Magnetization steps of spins 1 on a triangulated polyhedron with 10 vertices

All 10 sites have spin s = 1. H = Σ J Sᵢ·Sⱼ over 24 bonds:
J = 1 on the path 1–2–…–10, 1–3, 1–4, 2–4, 2–5, 2–9, 3–8, 3–9, 4–8, 5–7, 5–8, 5–9, 6–9, 6–10, 7–10, 8–10
Bound the lowest energy E(S) of each total spin. With M the total Sᶻ, which M are provably the ground state's in H − hM?

Bounds on E(S) are rounded outwards (lower ones down, upper ones up), and the largest ε is rounded up. Gaps, steps and percentages come from the printed numbers.

The polarized state has E(10) = 24×1 = 24. A magnon Σ uᵢS⁻ᵢ lowers this by ε if εuᵢ = Σⱼ J sⱼ(uᵢ − uⱼ). Here Σⱼ J sⱼ is 3 on {1}, 5 on {2,3,4}, 6 on {5,8,9} and 4 on {6,7,10}, which leads to ε(ε − 4)(ε² − 8ε + 10)(ε³ − 18ε² + 105ε − 199)² = 0. The largest ε is the top root of ε³ − 18ε² + 105ε − 199, just under 7.8794 (2-fold). With each spin split into 2s spins 1/2, magnons are bosons whose hard cores and SᶻSᶻ repulsion (J > 0) only raise the energy, so E(10 − k) ≥ 24 − 7.8794k, and ε is the saturation field.

For S = 8, split H − 7M into solvable pieces, whose minima add up to a lower bound. S(A) sums the spins on the sites A, and a ⊗ b → c gives the sizes of two spins and of their sum. M′ is a piece's own M:
  0.1 S₅·S(2,6,7) − 0.4M′ is least at 1 ⊗ 3 → 3: 0.1×(−1) − 0.4×3 = −1.3; likewise S₅·S(4,6,7), S₈·S(3,7,10), S₈·S(4,7,10), S₉·S(2,6,10) and S₉·S(3,6,10)
  0.45 S(2,5,9)² − 1.8M′ is least at spin 1: 0.45×2 − 1.8×1 = −0.9; likewise S(3,8,9)² and S(4,5,8)²
  0.4 S(5,6,7)² − 2.4M′ is least at spin 2: 0.4×6 − 2.4×2 = −2.4; likewise S(6,9,10)² and S(7,8,10)²
  0.05 S(5,8,9)² − 0.2M′ is least at spin 1: 0.05×2 − 0.2×1 = −0.1
  0.1 S(6,7,10)² − 0.6M′ is least at spin 2: 0.1×6 − 0.6×2 = −0.6
  0.5 S(1,2,3,4)² − 4M′ is least at spin 3: 0.5×12 − 4×3 = −6
Bonds in several pieces get their full J: 0.9 + 0.1 = 1 on 2–5, 5–8; 0.8 + 2×0.1 = 1 on 5–6; 0.8 + 0.2 = 1 on 6–7 (and bonds equivalent by symmetry). The pieces' fields total 4 on 1; 4 + 1.8 + 2×0.4 = 6.6 on 2, 3, 4; 2.4 + 2×1.8 + 2×0.4 + 0.2 = 7 on 5, 8, 9; 2×2.4 + 0.6 + 4×0.4 = 7 on 6, 7, 10. The field missing on single spins costs at most 3×1 + 3×0.4×1 = 4.2. Subtract the squares' s(s+1) terms, 20.2. The sum is −6×1.3 − 3×0.9 − 3×2.4 − 0.1 − 0.6 − 6 − 4.2 − 20.2 = −48.8, so at M = S, E(S) ≥ −48.8 + 7S.

A moment bound minimizes ⟨H⟩ requiring only ⟨O†O⟩ ≥ 0 for spin polynomials O of a given degree (at degree 3, scalars and vectors on connected sites), and that S² acts as S(S+1) in the moments used. From degree 2 it also uses two facts about a sector's lowest state: ⟨[H, Sᵢ·Sⱼ×Sₖ]⟩ = 0, and ⟨[O, [H, O]]⟩ ≥ 0 for O = Σ c Sᵢ·Sⱼ. At S = 8 the sizes are 12 (<0.1 s), 216 (0.2 s) and 1878 (6 s) moments. Certified bounds on E(S), with the pieces retuned for each S:
S | multiplets | magnons ≥ | pieces ≥ | degree 1 ≥ | degree 2 ≥ | degree 3 ≥ | trial ≤
9 | 9 | 16.120 | 15.300 | 6.818 | 16.040 | 16.120 | 16.121
8 | 45 | 8.241 | 7.263 | 0.604 | 9.073 | 9.223 | 9.241
7 | 155 | 0.361 | 0.409 | −4.771 | 3.074 | 3.276 | 3.319
6 | 405 | −7.518 | −5.000 | −9.359 | −1.990 | −1.748 | −1.658
5 | 837 | −15.397 | −9.000 | −13.202 | −6.162 | −5.912 | −5.789
4 | 1398 | −23.277 | −13.000 | −16.332 | −9.517 | −9.289 | −9.145
3 | 1890 | −31.156 | −16.667 | −18.773 | −12.137 | −11.929 | −11.777
2 | 2025 | −39.036 | −19.000 | −20.536 | −14.055 | −13.842 | −13.711
1 | 1585 | −46.915 | −21.000 | −21.625 | −15.280 | −15.035 | −14.929
0 | 603 | −54.794 | −22.000 | −21.949 | −15.789 | −15.474 | −15.296

Relative to the spectrum's width, about 24 + 15.296 = 39.296, the worst gaps to the trial energies are 101% for magnons (at S = 0), 17% for pieces (at S = 0), 24% for degree 1 (at S = 9), 1.3% for degree 2 (at S = 0) and 0.45% for degree 3 (at S = 0).

M = S is lowest wherever its trial energy − hS is below the lower bound − hS′ of every other spin S′. That proves these steps below saturation:
  M = 0 between h = 0 and −15.035 + 15.296 = 0.261
  M = 1 between h = −14.929 + 15.474 = 0.545 and −13.842 + 14.929 = 1.087
  M = 2 between h = −13.711 + 15.035 = 1.324 and −11.929 + 13.711 = 1.782
  M = 3 between h = −11.777 + 13.842 = 2.065 and −9.289 + 11.777 = 2.488
  M = 4 between h = −9.145 + 11.929 = 2.784 and −5.912 + 9.145 = 3.233
  M = 5 between h = −5.789 + 9.289 = 3.5 and −1.748 + 5.789 = 4.041
  M = 6 between h = −1.658 + 5.912 = 4.254 and 3.276 + 1.658 = 4.934
  M = 7 between h = 3.319 + 1.748 = 5.067 and 9.223 − 3.319 = 5.904
  M = 8 between h = 9.241 − 3.276 = 5.965 and 16.12 − 9.241 = 6.879
  M = 9 between h = 16.121 − 9.223 = 6.898 and 24 − 16.121 = 7.879
The widest of these, at 9/10 of the full M, spans 12% of the saturation field.